Zero-point isotope shift between ¹²C³⁵Cl⁺ and ¹²C³⁷Cl⁺

The ¹Σ⁺ state of ¹²C³⁵Cl⁺, not rotating, is modelled in cm⁻¹ on the whole line by

H = −7.54751 d²/dx² + V, V = 45830y² + 2300y³ + 3800y⁴ − 900y⁵, y = 1 − e⁻ˣ < 1.

Here x = 2(r − 1.545) for a bond length r in Å, and the reduced mass 8.93414 u gives the kinetic coefficient K = 7.54751. V was fitted to CCSD(T)/def2-TZVPP energies from 1.34 to 1.87 Å (rms error 10 cm⁻¹ about its unrounded minimum) and made to keep a single well outside that range; the rounded numbers define H.

For ¹²C³⁷Cl⁺ (reduced mass 9.05918 u) V is the same and K = 7.44334. With E(K) the lowest eigenvalue, bound Δ = E(7.54751) − E(7.44334), and the rms spread of r in ¹²C³⁵Cl⁺. All claims are about this model, not about experiment.

Bounds, including derived ones and any figure marked "at least", are rounded outwards (lower ones down, upper ones up). Percentages of Δ come from the printed bounds, and ⟨V⟩ is the printed upper bound less the kinetic energy.

Sturm's theorem gives V ≥ 45573(y + 0.00021)² − 0.29, a Morse curve, so at each K used below

E(K) ≥ 1.00021√(45573K) − K/4 − 0.29.

This is 584.42 for ¹²C³⁵Cl⁺ and 580.39 for ¹²C³⁷Cl⁺. The state exp(−px − be⁻ˣ) has kinetic energy Kp/2. For ¹²C³⁵Cl⁺, p = 77.54 and b = 78 give 292.61696 and ⟨V⟩ ≈ 294.18343, so E ≤ 586.80039, with energy variance 7.349. For ¹²C³⁷Cl⁺, p = 78.14 and b = 78.6 give 290.81129 and ⟨V⟩ ≈ 291.93472, so E ≤ 582.74601, with energy variance 7.401. From V ≥ 45700(y + 0.0006)² − 3, the next levels are at least 1742 and 1731. Temple's inequality subtracts 7.349/1155.2 and 7.401/1148.3, leaving the lower bounds 586.79402 and 582.73955.

Subtracting gives 1.6 ≤ Δ ≤ 6.5 with the Morse bound. But H is linear in K, so E(K) is concave, and the slope Δ/0.10417 lies between those of chords reaching a distance h further out on either side, to fictitious masses. Errors in E are then multiplied by 0.10417/h, while curvature costs more as h grows. With h = 1, the Morse formula gives E(8.54751) ≥ 621.83 and E(6.44334) ≥ 540.1, so

(621.83 − 586.80039)/1 ≤ Δ/0.10417 ≤ (582.74601 − 540.1)/1, or 3.64 ≤ Δ ≤ 4.45.

The table repeats this with three grades of bound on E, each also calculated at the fictitious masses. The last multiplies the trial state by a sextic in y (5 ms per mass), which gives [586.798113, 586.798114] and [582.743774, 582.743775] for the two real ones.

Δ from | Morse | Temple | Temple, 7 functions
subtraction | [1.6, 6.5] | [4.048, 4.061] | [4.054338, 4.054340]
h = 4 | [3.5, 4.9] | [3.6, 4.9] | [3.6, 4.9]
h = 1 | [3.64, 4.45] | [3.91, 4.22] | [3.91, 4.22]
h = 0.3 | [3.1, 5.0] | [3.99, 4.12] | [4.00, 4.12]
h = 0.07 | [0.4, 7.6] | [4.021, 4.089] | [4.030, 4.079]
h = 0.01 | [−21, 29] | [3.97, 4.14] | [4.038, 4.070]

With the Morse bound, chords at h = 1 narrow the width from 121% of Δ to 20%. With Temple's, subtraction (0.32% of Δ) beats the best chords (1.7%, at h = 0.07). With 7 functions, subtraction (4.9×10⁻⁵% of Δ) beats the best chords (0.79%, at h = 0.01). The table's best ends give 4.054338 ≤ Δ ≤ 4.054340 cm⁻¹. The harmonic rule √45830·(√7.54751 − √7.44334) = 4.07279 is too high by at least 0.018; less the Morse term 0.10417/4 it is 4.04675, too low by at least 0.0075.

The slope dE/dK is ⟨−d²/dx²⟩. Chords to K = 7.54751 ± 0.008, with 11 functions, put it between 38.7747 and 38.7954, so Heisenberg's inequality gives Var x ≥ 1/(4·38.7954). In the other direction, the sum rule Σₙ(Eₙ − E₀)|x₀ₙ|² = 7.54751 gives Var x ≤ 7.54751/(E₁ − E₀). From V ≥ 45800(y + 0.001)² − 7, E₂ ≥ 2888, and Lehmann's method with 10 functions proves E₁ − E₀ ≥ 1164.07. Dividing by the scale 2 Å⁻¹, the rms spread of r in ¹²C³⁵Cl⁺ lies in [4.013, 4.027] pm. A grid solution has 4.020 pm, with 0.59% of the sum rule beyond n = 1 (both uncertified). The harmonic value 4.00515 pm is too low by at least 0.0078 pm.

Gaps and ratios use the printed bounds unless stated. Intermediate decimals and uncertified values are each rounded from full precision.